Extending a lower bound as orbitals are added: 5 electrons in 6 orbitals of the radical [C]#N

The radical CN (SMILES [C]#N). Bond lengths in Å: C–N 1.14. We keep 5 electrons in 6 localized ROHF/cc-pVDZ orbitals of the doublet, and freeze the other 8. Filled in the mean field: 1 = sp(N), 2 = π(C–N). Half filled: 3 = sp(C). Empty: 4 = π*(C–N), 5 = outer sp(N), 6 = outer π(C–N). Outer orbitals lie beyond the valence shells.

Let a_p and b_p remove an up and a down electron from orbital p, and E_pq = a_p†a_q + b_p†b_q. Then H = Σ h_pq E_pq + ½ Σ (pq|rs) (E_pq E_rs − δ_qr E_ps) is defined by these rounded integrals, with h_pq = h_qp and (pq|rs) = (qp|rs) = (rs|pq). Any others are set to zero. That can drop small repulsion integrals, apart from their mean field, which we add to h. With that and the rounding, this H is only a model of the active space. Energies are in millihartree.
h11 = −2656, h22 = −2408, h33 = −2106, h44 = −2036, h55 = −1172, h66 = −1141, h13 = −45, h15 = 388, h24 = 233, h26 = 326, h35 = 76, h46 = −5
(11|11) = 744, (11|22) = 486, (11|33) = 316, (11|44) = 502, (11|55) = 621, (11|66) = 341, (22|22) = 540, (22|33) = 431, (22|44) = 533, (22|55) = 414, (22|66) = 414, (33|33) = 655, (33|44) = 479, (33|55) = 276, (33|66) = 403, (44|44) = 558, (44|55) = 425, (44|66) = 422, (55|55) = 562, (55|66) = 305, (66|66) = 375
(12|12) = 43, (13|13) = 30, (14|14) = 64, (15|15) = 130, (16|16) = 7, (23|23) = 22, (24|24) = 153, (25|25) = 13, (26|26) = 61, (34|34) = 45, (35|35) = 10, (36|36) = 15, (45|45) = 19, (46|46) = 61, (56|56) = 13
(11|13) = 86, (11|15) = −180, (11|24) = −165, (11|26) = −74, (11|35) = −38, (11|46) = 39, (22|13) = 8, (22|15) = −92, (22|24) = −39, (22|26) = −96, (22|35) = −15, (22|46) = −15, (33|13) = −60, (33|15) = −40, (33|24) = 103, (33|26) = −93, (33|35) = 15, (33|46) = −79, (44|13) = 3, (44|15) = −106, (44|24) = −22, (44|26) = −111, (44|35) = −14, (44|46) = −28, (55|13) = 71, (55|15) = −125, (55|24) = −133, (55|26) = −54, (55|35) = −27, (55|46) = 31, (66|13) = −12, (66|15) = −43, (66|24) = 26, (66|26) = −57, (66|35) = −4, (66|46) = −32
(12|14) = −46, (12|16) = −6, (12|23) = −3, (12|25) = −10, (12|34) = −7, (12|36) = 6, (12|45) = 17, (12|56) = 19, (13|15) = −28, (13|24) = −49, (13|26) = 3, (13|35) = −10, (13|46) = 21, (14|16) = 4, (14|23) = −11, (14|25) = 15, (14|34) = −12, (14|45) = −19, (14|56) = −23, (15|24) = 64, (15|26) = 38, (15|35) = 29, (15|46) = −32, (16|23) = 4, (16|25) = 7, (16|34) = 5, (16|45) = −9, (23|34) = 27, (23|36) = −9, (24|35) = 19, (24|46) = −73, (25|45) = −14, (26|35) = 4, (26|46) = 20, (34|36) = −11, (34|45) = −4, (35|46) = −13, (45|56) = 5

We have numbered the empty orbitals roughly in order of falling occupation, from a preliminary diagonalization of the whole active space. We begin with orbitals 1 to 5, dropping every term of H that has another, and then bring back orbital 6. H, E₀, the operators and the sums over orbitals always refer to the orbitals kept so far.

E₀ is the lowest energy of this finite-basis H for 5 electrons with total spin 1/2. ⟨H⟩ is linear in the moments γ_pq = ⟨E_pq⟩ and Γ(pq|rs) = ⟨E_pq E_rs⟩ − δ_qr γ_ps, the spin-free one- and two-electron reduced density matrices (RDMs). As H is real, we can take the state to be real, with γ_pq = γ_qp and Γ(pq|rs) = Γ(rs|pq) = Γ(qp|sr). Minimizing ⟨H⟩ over all values of the moments that meet a chosen set of necessary conditions is a semidefinite program, and gives a lower bound (the variational 2-RDM method, or bootstrap).

Our operators are the excitations E_pq, the triplet excitations M_pq = √6 b_p†a_q, the singlet pairs S_pq = b_q a_p + b_p a_q, the triplet pairs T_pq = √6 a_q a_p, the hole pairs S† and T†, and c_p = √2 a_p and c†. The square roots only clear fractions. Averaging a state over all directions of its spin leaves γ and Γ unchanged, so we always do so, for trial states too. Then γ and Γ determine the averages of our operators' products. Normal ordering gives
⟨E_pq†E_rs⟩ = δ_pr γ_qs + Γ(qp|rs)
⟨S_pq†S_rs⟩ = Γ(pr|qs) + Γ(ps|qr)
⟨T_pq†T_rs⟩ = Γ(pr|qs) − Γ(ps|qr)
For holes, add 2δ_pq w_rs + 2δ_rs w_pq − δ_ps w_rq − δ_rq w_ps to each Γ(pq|rs), where w = δ − γ.

The N-representability conditions that we impose are:
- Sum rules, two for the number of electrons and one for the total spin: Σ γ_pp = 5, Σ_r Γ(pq|rr) = 4γ_pq and Σ Γ(pq|qp) = −4.
- Box bounds: 0 ≤ γ_pp ≤ 2, 0 ≤ Γ(pp|qq) ≤ 4, and any other γ is within ±1 and Γ within ±2.
- ⟨A†A⟩ ≥ 0 for each single operator A above.
- The square O†O has ⟨O†O⟩ ≥ 0 for every real combination O of the operators in a chosen basis, so that their moment matrix ⟨A†B⟩ is positive semidefinite. It has a block for each type of operator, and the constant 1 counts as type E. Complete blocks give the P (S, T), Q (S†, T†) and G (E, M) conditions.

This H is small enough to diagonalize, so we do that first. To make a trial state, we take the main kets of the exact lowest state, and optimize and round their amplitudes. This trial state, which we don't normalize, gives an upper bound. In its kets, pq creates the singlet pair a_p†b_q† + a_q†b_p†, pp creates a_p†b_p†, and a lone p creates a_p†.
ψ = 100|11 22 3⟩ − 16|11 44 3⟩ − 8|11 23 4⟩ − 6|24 33 1⟩ + 5|22 33 1⟩ − 5|22 55 3⟩ − 4|11 24 3⟩ − 4|22 44 3⟩ − 3|15 24 3⟩ − 2|14 33 2⟩ − 2|22 33 5⟩ − |14 25 3⟩ + |22 55 1⟩ + |44 55 3⟩
Its energy is U ≈ −7698.377, and its correlation energy, counted from its first ket, is 48. The orbitals hold 1.98, 1.93, 1.01, 0.07 and 0.01 electrons. By the gap we mean U minus the lower bound, and by a gain or loss a rise or fall of the lower bound. We also solve with complete blocks beforehand, and use that bound and E₀ to judge our progress and decide when to stop.

We start with these operators in the basis:
Complete blocks: S
The bound is then −10535.

At each step we look for single operators or small groups that would rule out the current minimizer, and shortlist them, mainly by cheap estimates that use ψ. We try each candidate by solving again, and keep the one that raises the bound most per operator. Those that we show or work through are picked afterwards: the winner, and a sample that favours large gains and violations. Choices are made before rounding, and ties or very near ties are broken arbitrarily. Gains, losses and computed bounds follow from the rounded gaps, so a very small gain or loss shows as zero. Moments, matrix entries, weights and other diagnostics are each rounded from unrounded values, so they can disagree in the last digits, or show as zero when small. Numbers are computed in floating point unless they are called proved. Proved bounds are rounded outwards, and the windows between them come from the printed numbers, as do percentages. By the minimizer we mean the optimal moments, taken near their analytic centre if they aren't unique.

The dual solution is a certificate: it writes ⟨H⟩ as the bound plus nonnegative terms, such as weighted squares. A term's slack is its value in ψ, so the slacks add up to the gap and show where the bound, or ψ, falls short. In a tight certificate, an operator's square can therefore have a large weight only if the operator nearly annihilates ψ. A certificate's split into squares isn't unique, so squares that we quote in different places can come from different splits.

Step 1. The gap is 2837. We try 22 candidates, and show 11.
Terms with most slack, taking at most one from each block: 268(2 + Γ(24|33)) has 534; 121(2 − Γ(11|24)) has 244; 114(2 + Γ(15|33)) has 228.
(a) The minimizer has Γ(24|55) = 2 (0.00 in ψ; coefficient −266 in ⟨H⟩, counting every term with this moment), Γ(25|54) = −2 (0.00 in ψ; coefficient −28 in ⟨H⟩), Γ(22|55) = 0, Γ(25|52) = 0, Γ(44|55) = 0.01 and Γ(45|54) = 0.01. For O = T25 − T45,
⟨O†O⟩ = [Γ(22|55) − Γ(25|52)] + [Γ(44|55) − Γ(45|54)] − 2[Γ(24|55) − Γ(25|54)] = 0.00 + 0.00 − 8.00 = −8.00, against 0.02 in ψ.
Adding T25 and T45 would constrain Γ(24|55) and Γ(25|54), whose box-bound terms have slack 207 + 36 = 243. They gain 242.
(b) The minimizer has γ33 = 1.93 (1.01 in ψ) and Γ(23|34) = 1.88 (−0.13 in ψ; coefficient 54 in ⟨H⟩). For A = T23†, B = T34† and C = T12†,
⟨A†A⟩ = 6 − 3γ22 − 3γ33 + Γ(22|33) − Γ(23|32) = 0.13
⟨A†B⟩ = 3γ24 + Γ(23|34) − Γ(24|33) = 5.34, ⟨B†B⟩ = 6 − 3γ33 − 3γ44 + Γ(33|44) − Γ(34|43) = 0.07
⟨A†C⟩ = 3γ13 + Γ(12|23) − Γ(13|22) = −4.83, ⟨B†C⟩ = Γ(13|24) − Γ(14|23) = 4, ⟨C†C⟩ = 6 − 3γ11 − 3γ22 + Γ(11|22) − Γ(12|21) = 0
So O = A − B + 0.9C has ⟨O†O⟩ = −26, against 3.0 in ψ.
Adding T12†, T23† and T34† would constrain Γ(24|33), Γ(13|24) and Γ(14|23), whose box-bound terms have slack 534 + 126 + 19 = 679. They gain 828.
(c) The minimizer has γ33 = 1.93 (1.01 in ψ) and Γ(23|34) = 1.88 (−0.13 in ψ; coefficient 54 in ⟨H⟩). For A = T23† and B = T34†,
⟨A†A⟩ = 6 − 3γ22 − 3γ33 + Γ(22|33) − Γ(23|32) = 0.13
⟨A†B⟩ = 3γ24 + Γ(23|34) − Γ(24|33) = 5.34, ⟨B†B⟩ = 6 − 3γ33 − 3γ44 + Γ(33|44) − Γ(34|43) = 0.07
So O = A − B has ⟨O†O⟩ = −10, against 3.2 in ψ.
Adding T23† and T34† would constrain Γ(24|33), whose box-bound term has slack 534. They gain 678.
Gains from other candidates: E15 and E24 → 184; E24, E31 and E55 → 506; E24 and E55 → 238; M13 and M31 → 106; M32 and M34 → 292; S11† and S33† → 116; T14, T25 and T34 → 276; T14† and T23† → 157.
We keep T23† and T34†.

Step 2. The gap is 2159. We try 22 candidates, and show 12.
(a) The minimizer has γ35 = −1 (0.00 in ψ; coefficient 152 in ⟨H⟩) and Γ(13|42) = 2 (−0.02 in ψ; coefficient −98 in ⟨H⟩). For A = T14†, B = T23† and C = T25†,
⟨A†A⟩ = 6 − 3γ11 − 3γ44 + Γ(11|44) − Γ(14|41) = 0.01
⟨A†B⟩ = Γ(12|43) − Γ(13|42) = −4, ⟨B†B⟩ = 6 − 3γ22 − 3γ33 + Γ(22|33) − Γ(23|32) = 0.88
⟨A†C⟩ = Γ(12|45) − Γ(15|42) = 4, ⟨B†C⟩ = −3γ35 + Γ(22|35) − Γ(23|52) = 3.12, ⟨C†C⟩ = 6 − 3γ22 − 3γ55 + Γ(22|55) − Γ(25|52) = 1.30
So O = A + 0.9B − 0.8C has ⟨O†O⟩ = −17, against 0.3 in ψ.
Adding T14† and T25† would constrain Γ(15|42), Γ(13|42), Γ(24|53), γ35 and 4 more, whose box-bound terms have slack 182 + 143 + 66 + 32 + 59 = 482. They gain 411, and separately they gain 161 and 58.
(b) The minimizer has Γ(12|23) = −2 (0.04 in ψ; coefficient −6 in ⟨H⟩) and Γ(13|22) = 1.88 (−0.09 in ψ; coefficient 16 in ⟨H⟩). For A = T12† and B = T23†,
⟨A†A⟩ = 6 − 3γ11 − 3γ22 + Γ(11|22) − Γ(12|21) = 0
⟨A†B⟩ = 3γ13 + Γ(12|23) − Γ(13|22) = −5.92, ⟨B†B⟩ = 6 − 3γ22 − 3γ33 + Γ(22|33) − Γ(23|32) = 0.88
So O = A + 0.9B has ⟨O†O⟩ = −10, against 0.1 in ψ.
Adding T12† would constrain Γ(13|24), whose box-bound term has slack 145. It gains 150.
(c) The minimizer has Γ(13|42) = 2 (−0.02 in ψ; coefficient −98 in ⟨H⟩) and Γ(12|43) = −2 (0.01 in ψ; coefficient −14 in ⟨H⟩). For A = T14† and B = T23†,
⟨A†A⟩ = 6 − 3γ11 − 3γ44 + Γ(11|44) − Γ(14|41) = 0.01
⟨A†B⟩ = Γ(12|43) − Γ(13|42) = −4, ⟨B†B⟩ = 6 − 3γ22 − 3γ33 + Γ(22|33) − Γ(23|32) = 0.88
So O = A + 0.9B has ⟨O†O⟩ = −6.5, against 0.15 in ψ.
Adding T14† would constrain Γ(13|42), Γ(12|43) and Γ(14|43), whose box-bound terms have slack 143 + 26 + 15 = 184. It gains 161.
Gains from other candidates: E12 and E54 → 178; E15 and E33 → 208; E15 and E35 → 122; T13 and T35 → 202; T14 and T25 → 183; T23, T34 and T45 → 198; T14†, T25† and T45† → 481; T25† → 58; T45† → 54.
We keep T14† and T25†.

In tables, O combines the new operators, and perhaps some already in the basis, so that its square has a negative average at the minimizer.

Steps 3 to 10, showing only what we keep:
step | gap | add | O | ⟨O†O⟩ | in ψ | gain
3 | 1748 | T12† | T12† − 0.8 T34† | −5.4 | 1.7 | 235
4 | 1513 | T45† | T12† − 0.8 T23† − 0.8 T45† | −7.6 | 3.6 | 347
5 | 1166 | S11†, S15† | S11† − S15† | −5.0 | 0.03 | 229
6 | 937 | S13†, S33† | S13† − S33† | −6.8 | <0.01 | 286
7 | 651 | E12, E14 | E12 − E14 | −1.6 | 0.03 | 95
8 | 556 | M24, M55 | M55 − 0.8 M24 | −2.1 | 0.12 | 56
9 | 500 | E34 | E14 + 0.9 E34 | −1.6 | 0.04 | 26
10 | 474 | E21 | E21 + 0.8 E34 | −2.5 | 0.10 | 29

Step 11. The gap is 445. We try 30 candidates, and show 4.
Slack in each block or other part of the certificate, leaving out any that rounds to zero: box bounds 8, single operators 12, E 5, M 3, S 171, S† 2, T† 244.
The off-diagonal moments that lower the minimizer's energy most, relative to ψ, are Γ(24|33) = −1.50 (−0.01 in ψ; coefficient 206 in ⟨H⟩), γ24 = −0.47 (0.00 in ψ; coefficient 466 in ⟨H⟩), Γ(15|44) = 0.68 (0.00 in ψ; coefficient −212 in ⟨H⟩) and Γ(13|55) = −0.98 (0.00 in ψ; coefficient 142 in ⟨H⟩).
Gains from some candidates: E25 → 8; E41 → 19; M13 → 7; S24† → 17.
A larger group can help where its members can't. So when progress is slow, we may also add many of a block's operators at once, and repeatedly drop those that the certificate needs least. Of the groups along the way that are small enough for one step (never over 14) and keep over 15% of the gain that the pruning starts with, we take the one that gains most per operator. Blocks that are hardly violated or lack fewer than four operators are left out. A dash means that the operators added gain too little to be worth pruning, or that pruning left no such group.
block | lowest eigenvalue if complete | missing operators | gain from all | group left by pruning | its gain | per operator
E | −2.3 | 22 | 416 | 1, E11, E13, E15, E22, E24, E42, E44, E55 | 307 | 34
M | −4.3 | 23 | 204 | M12, M14, M25, M42, M44, M45 | 83 | 14
S† | −2.2 | 11 | 113 | S22†, S44† | 49 | 25
T | −4.3 | 10 | 102 | T23, T25, T34, T45 | 62 | 16
T† | −4.3 | 4 | 14 | – | – | –
We keep the constant, E11, E13, E15, E22, E24, E42, E44 and E55.

Step 12, showing only what we keep:
step | gap | add | O | ⟨O†O⟩ | in ψ | gain
12 | 138.0 | E35 | E35 + 0.9 E24 | −0.86 | 0.056 | 51.3

With 26 operators added, the gap is 86.7. We stop here to keep the program small. We try removing each operator in turn, and drop M24, M55, T12†, T14†, T23†, T25†, T34† and T45†, which add little. The gap is then 87.7.

The sum-of-squares certificate for the conditions that we chose, rounded to rational numbers and verified in exact arithmetic, proves E₀ ≥ −7786.1.

With the trial state, we have proved −7786.1 ≤ E₀ ≤ −7698.3, a window of 87.8, or 1.8 times ψ's correlation energy. Our earlier diagonalization gave E₀ ≈ −7699.7, so the lower bound is off by 86.4 and the upper by 1.4.

Now bring back orbital 6, outer π(C–N). That can lower E₀, so the last lower bound need not hold.

As before, we first diagonalize H, solve with complete blocks, and make a trial state:
ψ = 100|11 22 3⟩ − 16|11 44 3⟩ − 8|11 23 4⟩ + 6|22 33 1⟩ − 6|24 33 1⟩ − 5|22 55 3⟩ − 4|11 24 3⟩ − 4|22 44 3⟩ − 3|11 66 3⟩ − 3|15 24 3⟩ − 2|14 33 2⟩ − 2|22 33 5⟩ − 2|22 44 1⟩ − |11 24 5⟩ − |11 26 3⟩ − |14 25 3⟩ − |15 26 3⟩ + |22 55 1⟩ + |44 55 3⟩
Its energy is U ≈ −7702.132, and its correlation energy, counted from its first ket, is 52. The orbitals hold 1.98, 1.93, 1.01, 0.07, 0.01 and 0.00 electrons.

With the basis that we have, the bound is −12212.

No operator in the basis acts on the new orbital yet. So for as long as box bounds account for over 30% of the gap, we try whole classes of operators that do, and keep the class that gains most per operator if it closes at least a fifth of the gap. The gap is 4510.
Terms with most slack: 147(2 − Γ(33|46)) has 294; 146(2 − Γ(24|46)) has 292.
Off the diagonal, the energy is lowered most by Γ(26|44) = 2 (0.00 in ψ; coefficient −222 in ⟨H⟩), Γ(24|33) = −2 (−0.01 in ψ; coefficient 206 in ⟨H⟩), Γ(22|26) = 2 (−0.02 in ψ; coefficient −192 in ⟨H⟩) and Γ(26|33) = 2 (−0.02 in ψ; coefficient −186 in ⟨H⟩).
add | gain
E16, E26, E36, E46, E56 | 2523
E16, E26, E36, E46, E56, E61, E62, E63, E64, E65, E66 | 4123
E61, E62, E63, E64, E65 | 2360
M16, M26, M36, M46, M56 | 122
M16, M26, M36, M46, M56, M61, M62, M63, M64, M65, M66 | 830
M61, M62, M63, M64, M65 | 21
S16, S26, S36, S46, S56, S66 | 2409
S16†, S26†, S36†, S46†, S56†, S66† | 427
T16, T26, T36, T46, T56 | 160
T16†, T26†, T36†, T46†, T56† | 61
We keep E16, E26, E36, E46 and E56.

The gap is 1987.
Terms with most slack: 76(2 + Γ(15|26)) has 149; 72(2 + Γ(26|66)) has 144.
Off the diagonal, the energy is lowered most by Γ(24|33) = −2 (−0.01 in ψ; coefficient 206 in ⟨H⟩), Γ(26|33) = 1.70 (−0.02 in ψ; coefficient −186 in ⟨H⟩), Γ(33|46) = 2 (0.00 in ψ; coefficient −158 in ⟨H⟩) and γ26 = −0.28 (−0.02 in ψ; coefficient 652 in ⟨H⟩).
add | gain
E61, E62, E63, E64, E65 | 1019
E61, E62, E63, E64, E65, E66 | 1600
M16, M26, M36, M46, M56 | 246
M16, M26, M36, M46, M56, M61, M62, M63, M64, M65, M66 | 958
M61, M62, M63, M64, M65 | 144
S16, S26, S36, S46, S56, S66 | 1513
S16†, S26†, S36†, S46†, S56†, S66† | 528
T16, T26, T36, T46, T56 | 246
T16†, T26†, T36†, T46†, T56† | 20
We keep E61, E62, E63, E64, E65 and E66.

The gap is 387.
Slack by part: box bounds 280, single operators 11, E 47, S 48, S† 1.
Terms with most slack: 18(2 − Γ(16|45)) has 36; 18(2 − Γ(16|54)) has 36; 18(2 − Γ(23|63)) has 36.
Off the diagonal, the energy is lowered most by Γ(12|54) = −2 (0.00 in ψ; coefficient 34 in ⟨H⟩), γ15 = −0.09 (0.00 in ψ; coefficient 776 in ⟨H⟩) and Γ(16|45) = 2 (0.00 in ψ; coefficient −18 in ⟨H⟩).
add | gain
M16, M26, M36, M46, M56 | 1
M16, M26, M36, M46, M56, M61, M62, M63, M64, M65, M66 | 2
M61, M62, M63, M64, M65 | 0
S16, S26, S36, S46, S56, S66 | 290
S16†, S26†, S36†, S46†, S56†, S66† | 117
T16, T26, T36, T46, T56 | 1
T16†, T26†, T36†, T46†, T56† | 0
We keep S16, S26, S36, S46, S56 and S66.

If a square averages to −v at the minimizer, forcing it up to zero should raise the bound by about kv²/2, where k is its stiffness. A new operator often gains more than that, since it allows other squares too. One extra solve gives the stiffness of every square: 1/k = gᵀ(∇²Φ)⁻¹g, where g is the gradient of that average with respect to the independent moments, and Φ = −μ Σ log det is the interior-point solver's barrier, summed over the blocks and scalar inequalities, at the central path's point with μ = gap/200. These estimates can be a poor guide, so we leave them out at steps where box bounds account for much of the gap.

Step 1. The gap is 96.6. We try 25 candidates, and show 9.
Slack by part: box bounds 8, single operators 11, E 33, S 44, S† 1.
(a) The minimizer has Γ(12|54) = −2 (0.00 in ψ; coefficient 34 in ⟨H⟩), Γ(14|52) = 1.98 (0.00 in ψ; coefficient 30 in ⟨H⟩), Γ(11|55) = 0.02, Γ(15|51) = 0.02, Γ(22|44) = 0.08 and Γ(24|42) = −0.01. For O = T15 + T24,
⟨O†O⟩ = [Γ(11|55) − Γ(15|51)] + [Γ(22|44) − Γ(24|42)] + 2[Γ(12|54) − Γ(14|52)] = 0.00 + 0.09 − 7.96 = −7.87, against 0.03 in ψ.
Adding T15 and T24 would give the enlarged matrix the lowest eigenvalue −3.9, whose eigenvector's square has stiffness 4.7, which suggests a gain of 36. They gain 8.0.
(b) The minimizer has Γ(15|26) = −0.18 (−0.04 in ψ; coefficient 76 in ⟨H⟩) and Γ(15|15) = −0.23 (−0.10 in ψ; coefficient 130 in ⟨H⟩). For A = E26, B = E15, C = E51 and D = E62,
⟨A†A⟩ = γ66 + Γ(26|62) = 0.007
⟨A†B⟩ = Γ(15|62) = 0.005, ⟨B†B⟩ = γ55 + Γ(15|51) = 0.056
⟨A†C⟩ = Γ(15|26) = −0.183, ⟨B†C⟩ = Γ(15|15) = −0.23, ⟨C†C⟩ = γ11 + Γ(15|51) = 1.91
⟨A†D⟩ = Γ(26|26) = −0.08, ⟨B†D⟩ = Γ(15|26) = −0.18, ⟨C†D⟩ = Γ(15|62) = 0.00, ⟨D†D⟩ = γ22 + Γ(26|62) = 1.87
So O = A + 0.6B + 0.2C + 0.1D has ⟨O†O⟩ = −0.038, against 0.054 in ψ.
Adding E51 would give eigenvalue −0.067 and stiffness 2000, so we expect 4.5. It gains 16.9.
Gains from other candidates: E25 → 10.7; E31 → 10.4; E54 → 8.5; M12 and M45 → 7.6; M14 and M25 → 7.6; S55† → 2.3; T15† and T24† → 7.6.
We keep E51, which moves an electron from sp(N) to outer sp(N).

Step 2. The gap is 79.7. We try 24 candidates.
Terms with most slack: the square of E11 + 0.95 E55 + 0.74 E13 − 2.79 + … with weight 164 has 15; the square of S44 + 0.52 S55 − 0.46 S35 + 0.3 S11 + … with weight 56 has 14; 4.0(2 + Γ(12|54)) has 8.
Off the diagonal, the energy is lowered most by Γ(12|54) = −2 (0.00 in ψ; coefficient 34 in ⟨H⟩), γ15 = −0.05 (0.00 in ψ; coefficient 776 in ⟨H⟩) and Γ(13|24) = 0.44 (0.09 in ψ; coefficient −98 in ⟨H⟩).
As a check, we then solve for each operator not yet in block E, with these gains: E23 → 3.4; E25 → 10.2; E31 → 7.6; E32 → 0.4; E33 → 0.0; E41 → 6.0; E43 → 0.1; E45 → 8.5; E52 → 1.5; E53 → 1.5; E54 → 8.4.
And for each not yet in block S†: S12† → 0.0; S14† → 0.0; S16† → 0.0; S22† → 6.5; S23† → 0.0; S24† → 4.1; S25† → 0.0; S26† → 0.2; S34† → 0.0; S35† → 2.5; S36† → 0.0; S44† → 5.0; S45† → 0.0; S46† → 0.2; S55† → 1.2; S56† → 0.0; S66† → 0.1.
The best of these is also the best of our candidates. We keep E25, which moves an electron from outer sp(N) to π(C–N). Since E25 takes an electron from the nearly empty outer sp(N), it nearly annihilates ψ, and its square averages to only 0.0007 there. The new certificate has E25 in the square of E25 − 0.52 E56 − 0.41 E12 − 0.19 E21 + …, with weight 33, and its cross terms with E25 supply −13 of the coefficient −20 of Γ(12|25) in ⟨H⟩.

Step 3. The gap is 69.5. We try 24 candidates, and show 10.
Slack by part: single operators 11, E 25, S 33, S† 1.
(a) The minimizer has Γ(13|24) = 0.44 (0.09 in ψ; coefficient −98 in ⟨H⟩), Γ(13|42) = −0.11 (−0.02 in ψ; coefficient −98 in ⟨H⟩), γ11 = 1.89, γ33 = 1.11, γ44 = 0.14, Γ(13|13) = 0.00, Γ(13|31) = −0.97 and Γ(24|42) = 0.01. For O = E24 + 0.5 E13 − 0.4 E31,
⟨O†O⟩ = [γ44 + Γ(24|42)] + 0.25[γ33 + Γ(13|31)] + 0.16[γ11 + Γ(13|31)] + Γ(13|42) − 0.8Γ(13|24) − 0.4Γ(13|13) = 0.150 + 0.035 + 0.147 − 0.110 − 0.352 + 0.000 = −0.130, against 0.13 in ψ.
Adding E31 would give eigenvalue −0.13 and stiffness 320, so we expect 2.7. It gains 7.9.
(b) The minimizer has Γ(11|11) = 1.78 (1.97 in ψ). For A = S11† and B = S55†,
⟨A†A⟩ = 4 − 4γ11 + 2Γ(11|11) = 0.006
⟨A†B⟩ = 2Γ(15|15) = −0.32, ⟨B†B⟩ = 4 − 4γ55 + 2Γ(55|55) = 3.97
So O = A + 0.1B has ⟨O†O⟩ = −0.018, against 0.018 in ψ.
Adding S55† would give eigenvalue −0.028 and stiffness 1400, so we expect 0.5. It gains 1.1.
(c) The minimizer has Γ(14|32) = 0.31 (0.00 in ψ; coefficient −22 in ⟨H⟩) and γ33 = 1.11 (1.01 in ψ). For A = T13† and B = T24†,
⟨A†A⟩ = 6 − 3γ11 − 3γ33 + Γ(11|33) − Γ(13|31) = 0
⟨A†B⟩ = Γ(12|34) − Γ(14|32) = −0.31, ⟨B†B⟩ = 6 − 3γ22 − 3γ44 + Γ(22|44) − Γ(24|42) = 0.12
So O = A + 0.8B has ⟨O†O⟩ = −0.42, against 0.046 in ψ.
Adding T13† and T24† would give eigenvalue −0.26 and stiffness 24, so we expect 0.8. They gain 1.3.
Gains from other candidates: E23 → 3.5; E41 → 6.1; E53 → 0.9; M23 and M32 → 2.0; S22† → 5.3; S24† → 4.3; S44† → 5.3.
We keep E31, which moves an electron from sp(N) to sp(C).

Step 4. The gap is 61.6. We try 23 candidates, and show 13.
(a) The minimizer has Γ(13|55) = −0.020 (−0.001 in ψ; coefficient 142 in ⟨H⟩), Γ(15|53) = 0.017 (0.001 in ψ; coefficient 58 in ⟨H⟩), Γ(15|51) = 0.014 (0.002 in ψ; coefficient 130 in ⟨H⟩), Γ(11|55) = 0.014, Γ(33|55) = 0.006 and Γ(35|53) = 0.006. For O = T15 + T35,
⟨O†O⟩ = [Γ(11|55) − Γ(15|51)] + [Γ(33|55) − Γ(35|53)] + 2[Γ(13|55) − Γ(15|53)] = 0.000 + 0.000 − 0.074 = −0.074, against 0.0088 in ψ.
Adding T15 and T35 would give eigenvalue −0.037 and stiffness 1700, so we expect 1.2. They gain 2.6.
(b) The minimizer has Γ(14|14) = −0.39 (−0.08 in ψ; coefficient 64 in ⟨H⟩), Γ(14|41) = −0.108 (−0.07 in ψ; coefficient 64 in ⟨H⟩), γ11 = 1.92 and γ44 = 0.144. For O = E14 + 0.2 E41,
⟨O†O⟩ = [γ44 + Γ(14|41)] + 0.04[γ11 + Γ(14|41)] + 0.4Γ(14|14) = 0.036 + 0.072 − 0.156 = −0.048, against 0.050 in ψ.
Adding E41 would give eigenvalue −0.083 and stiffness 1200, so we expect 4.1. It gains 6.7.
(c) The minimizer has Γ(23|23) = −0.49 (0.00 in ψ; coefficient 22 in ⟨H⟩), γ22 = 1.82, γ33 = 1.10, Γ(22|22) = 1.64 and Γ(33|33) = 0.20. For O = S22† + S33†,
⟨O†O⟩ = [4 − 4γ22 + 2Γ(22|22)] + [4 − 4γ33 + 2Γ(33|33)] + 4Γ(23|23) = 0.00 + 0.00 − 1.96 = −1.96, against 0.10 in ψ.
Adding S22† would give eigenvalue −1.0 and stiffness 7.9, so we expect 4.0. It gains 3.8.
Gains from other candidates: E23 → 3.9; E43 → 0.3; M14 and M41 → 1.2; M21 and M34 → 1.2; S24† → 5.2; S26† → 0.5; S35† → 0.8; S44† → 4.8; S55† → 0.5; T14, T25 and T34 → 3.1.
We keep E41, which moves an electron from sp(N) to π*(C–N).

Step 5. The gap is 54.9. We try 21 candidates, and show 9.
Terms with most slack: the square of E11 + 0.87 E55 − 0.66 E24 − 2.79 + … with weight 232 has 10; the square of S44 + 0.67 S24 + 0.45 S33 + 0.4 S55 + … with weight 41 has 7.
(a) The minimizer has Γ(12|23) = 1.01 (0.05 in ψ; coefficient −6 in ⟨H⟩), γ11 = 1.93, γ13 = −0.16, γ33 = 1.07, Γ(12|21) = −1.86 and Γ(23|32) = −1.07. For O = E21 − E23,
⟨O†O⟩ = [γ11 + Γ(12|21)] + [γ33 + Γ(23|32)] − 2[γ13 + Γ(12|23)] = 0.07 + 0.00 − 1.70 = −1.63, against 0.13 in ψ.
Adding E23 would give eigenvalue −0.90 and stiffness 1.8, so we expect 0.7. It gains 5.3.
(b) The minimizer has Γ(23|23) = −0.44 (0.00 in ψ; coefficient 22 in ⟨H⟩), γ22 = 1.86, Γ(22|22) = 1.73 and Γ(33|33) = 0.15. For O = S22† + S33†,
⟨O†O⟩ = [4 − 4γ22 + 2Γ(22|22)] + [4 − 4γ33 + 2Γ(33|33)] + 4Γ(23|23) = 0.02 + 0.02 − 1.76 = −1.72, against 0.10 in ψ.
Adding S22† would give eigenvalue −1.0 and stiffness 6.4, so we expect 3.2. It gains 3.7.
(c) For O = E12 − 0.7 E32,
⟨O†O⟩ = [γ22 + Γ(12|21)] + 0.49[γ22 + Γ(23|32)] − 1.4Γ(12|23) = 0.00 + 0.39 − 1.41 = −1.02, against 0.43 in ψ.
Adding E32 would give eigenvalue −0.74 and stiffness 1.7, so we expect 0.5. It gains 0.6.
Gains from other candidates: E45 → 2.8; M13 and M22 → 0.2; M21 and M34 → 2.1; S24† → 4.7; S35† → 1.2; T15 and T35 → 3.1.
We keep E23, which moves an electron from sp(C) to π(C–N). Since E23 puts an electron into the nearly full π(C–N), it nearly annihilates ψ, and its square averages to only 0.046 there. The new certificate has E23 in the square of E36 − 0.96 E23 + 0.73 E14 − 0.41 E34 + …, with weight 16, and its cross terms with E23 supply all of the coefficient −22 of Γ(14|32) in ⟨H⟩.

Step 6. The gap is 49.6. We try 20 candidates, and show 8.
Slack by part: single operators 8, E 22, S 19, S† 1.
Off the diagonal, the energy is lowered most by γ15 = −0.04 (0.00 in ψ; coefficient 776 in ⟨H⟩), Γ(11|13) = −0.15 (−0.06 in ψ; coefficient 172 in ⟨H⟩), Γ(11|24) = 0.04 (−0.01 in ψ; coefficient −330 in ⟨H⟩) and Γ(14|14) = −0.26 (−0.08 in ψ; coefficient 64 in ⟨H⟩).
add | lowest eigenvector of the enlarged matrix | eigenvalue −v | eigenvector's square in ψ | k | kv²/2 | gain
E32 | 0.8 E23 + 0.5 E32 + 0.3 E34 − 0.2 E12 + … | −0.29 | 0.20 | 100 | 4.2 | 6.4
E43 | 0.7 E23 − 0.4 E12 − 0.4 E25 + 0.2 E43 + … | −0.058 | 0.037 | 420 | 0.7 | 1.5
E54 | 0.7 E12 + 0.5 E54 + 0.3 E21 − 0.3 E14 + … | −0.056 | 0.032 | 650 | 1.0 | 1.9
M12, M23, M32 | 0.8 M23 − 0.5 M32 + 0.3 M12 | −0.42 | 0.62 | 12 | 1.1 | 1.9
S22† | 0.7 S22† + 0.7 S33† + … | −1.0 | 0.05 | 14 | 7.0 | 4.1
T14, T25, T34 | 0.8 T25 + 0.4 T34 + 0.4 T14 | −0.10 | 0.032 | 430 | 2.2 | 3.8
T15, T24 | 0.7 T15 + 0.7 T24 | −0.081 | 0.012 | 370 | 1.2 | 1.7
T15, T35 | 0.7 T15 + 0.7 T35 | −0.034 | 0.0044 | 2100 | 1.2 | 2.8
We keep E32, which moves an electron from π(C–N) to sp(C).

Step 7. The gap is 43.2. We try 19 candidates, and show 8.
add | eigenvector | −v | in ψ | k | kv²/2 | gain
E45 | 0.7 E45 + 0.5 E12 + 0.4 E23 + 0.4 E21 + … | −0.092 | 0.015 | 850 | 3.6 | 4.7
E52 | 0.7 E34 − 0.5 E14 + 0.3 E36 − 0.09 E52 + … | −0.014 | 0.054 | 2300 | 0.2 | 0.7
E53 | 0.6 E26 − 0.5 E13 + 0.4 E24 + 0.1 E53 + … | −0.011 | 0.021 | 2700 | 0.2 | 1.9
S22† | 0.7 S22† + 0.6 S33† + 0.3 S15† − 0.2 S11† + … | −0.015 | 0.047 | 37 | <0.1 | 0.0
S22†, S44† | 0.8 S22† + 0.5 S11† + 0.2 S44† + 0.1 S33† + … | −0.20 | 0.025 | 130 | 2.6 | 7.1
S44† | 0.9 S11† − 0.2 S13† + 0.2 S33† + 0.1 S44† + … | −0.067 | 0.042 | 670 | 1.5 | 1.7
S55† | S11† − 0.2 S15† + 0.08 S13† + 0.08 S55† + … | −0.025 | 0.011 | 2600 | 0.8 | 0.7
T15, T24 | 0.8 T15 + 0.6 T24 | −0.080 | 0.011 | 460 | 1.5 | 2.3
We keep E45, which moves an electron from outer sp(N) to π*(C–N). The new certificate has E45 in the square of E23 − 0.99 E14 + 0.89 E45 + 0.58 E12 + …, with weight 32, and its cross terms with E45 supply all of the coefficient 34 of Γ(12|54) in ⟨H⟩.

Step 8. The gap is 38.5. We try 17 candidates, and show 9.
Terms with most slack: the square of E11 + 0.86 E55 − 0.82 E24 − 2.81 + … with weight 222 has 7; the square of S34 − 0.53 S45 − 0.4 S36 − 0.31 S25 + … with weight 56 has 3.5.
add | eigenvector | −v | in ψ | k | kv²/2 | gain
E43 | 0.8 E23 − 0.3 E25 + 0.3 E45 + 0.2 E43 + … | −0.073 | 0.040 | 520 | 1.4 | 3.3
E52 | 0.7 E34 − 0.5 E14 + 0.3 E36 − 0.08 E52 + … | −0.011 | 0.054 | 2500 | 0.2 | 0.6
E53 | 0.7 E26 + 0.6 E24 + 0.09 E53 + 0.3 + … | −0.0057 | 0.013 | 3900 | 0.1 | 0.7
M13, M24, M42 | 0.7 M24 − 0.6 M13 − 0.2 M42 | −0.094 | 0.031 | 130 | 0.6 | 0.7
M15, M51 | M15 − 0.07 M51 | −0.032 | 0.0056 | 1800 | 0.9 | 1.8
M44, M55 | 0.7 M44 + 0.7 M55 | −0.036 | 0.028 | 1200 | 0.8 | 1.4
S22†, S44† | 0.8 S22† + 0.5 S11† + 0.2 S44† − 0.1 S13† + … | −0.19 | 0.020 | 120 | 2.2 | 6.8
S44† | S11† + 0.2 S33† − 0.2 S13† + 0.1 S44† + … | −0.061 | 0.041 | 760 | 1.4 | 1.8
T15, T35 | 0.7 T15 + 0.7 T35 | −0.024 | 0.0044 | 2500 | 0.7 | 1.7
We keep S22† and S44†. To see why S22† and S44† go together, note that S22†|11 44 3⟩ = S44†|11 22 3⟩. These kets have amplitudes −16 and 100 in ψ, so they cancel in S22† + 0.16 S44†. Its square averages to 0.0040 in ψ, against 0.10 for S22† alone. The new certificate has S44† in the square of S22† + 0.93 S11† + 0.59 S33† + 0.3 S44† + …, with weight 23, and its cross terms with S44† supply 28 of the coefficient 153 of Γ(24|24) in ⟨H⟩.

Steps 9 to 12, showing only what we keep:
step | gap | add | O | ⟨O†O⟩ | in ψ | gain
9 | 31.7 | E43 | E23 + 0.7 E45 + 0.3 E21 + 0.2 E43 | −0.050 | 0.031 | 2.9
10 | 28.83 | S24† | S11† − 0.6 S24† + 0.1 S44† | −0.064 | 0.030 | 1.49
11 | 27.34 | S55† | S11† + 0.1 S44† + 0.1 S55† | −0.013 | 0.026 | 1.33
12 | 26.01 | S14†, S23† | S14† + S23† | −0.091 | 0.031 | 2.37

With 31 operators added, the gap is 23.64. We stop here to keep the program small. We try removing each operator in turn, and drop E61, S15, S16 and S26, which add little. The gap is then 24.27.

The sum-of-squares certificate for the conditions that we chose, rounded to rational numbers and verified in exact arithmetic, proves E₀ ≥ −7726.41. These are some of its main squares:
weight | operator | slack
353 | E15 − 0.26 E11 − 0.2 E55 + 0.79 + … | 2.0
201 | E24 − 0.92 E11 − 0.81 E55 + 2.66 + … | 3.2
166 | S55 + 0.08 S11 + 0.06 S13 − 0.03 S24 + … | 0.7
63 | S11† − 0.31 S24† − 0.27 S15† + 0.25 S22† + … | 0.9
27 | S44 + 0.23 S33 + 0.19 S22 − 0.09 S24 + … | 0.4
Note that S55|22 55 3⟩ = S11|11 22 3⟩. These kets have amplitudes −5 and 100 in ψ, so they cancel in S55 + 0.05 S11. Its square averages to 0.00050 in ψ, against 0.010 for S55 alone.

With the trial state, we have proved −7726.41 ≤ E₀ ≤ −7702.13, a window of 24.28, or 47% of ψ's correlation energy. Our earlier diagonalization gave E₀ ≈ −7703.62, so the lower bound is off by 22.79 and the upper by 1.49.

Here is a summary, with the gaps that complete blocks would leave, alone and with the T1 and T2 conditions (⟨O†O + OO†⟩ ≥ 0 for every cubic O):
orbitals | operators kept | gap | with P, Q and G | with T1 and T2 too
5 | 33 | 87.7 | 9.01 | 2.022
6 | 60 | 24.27 | 10.58 | 2.491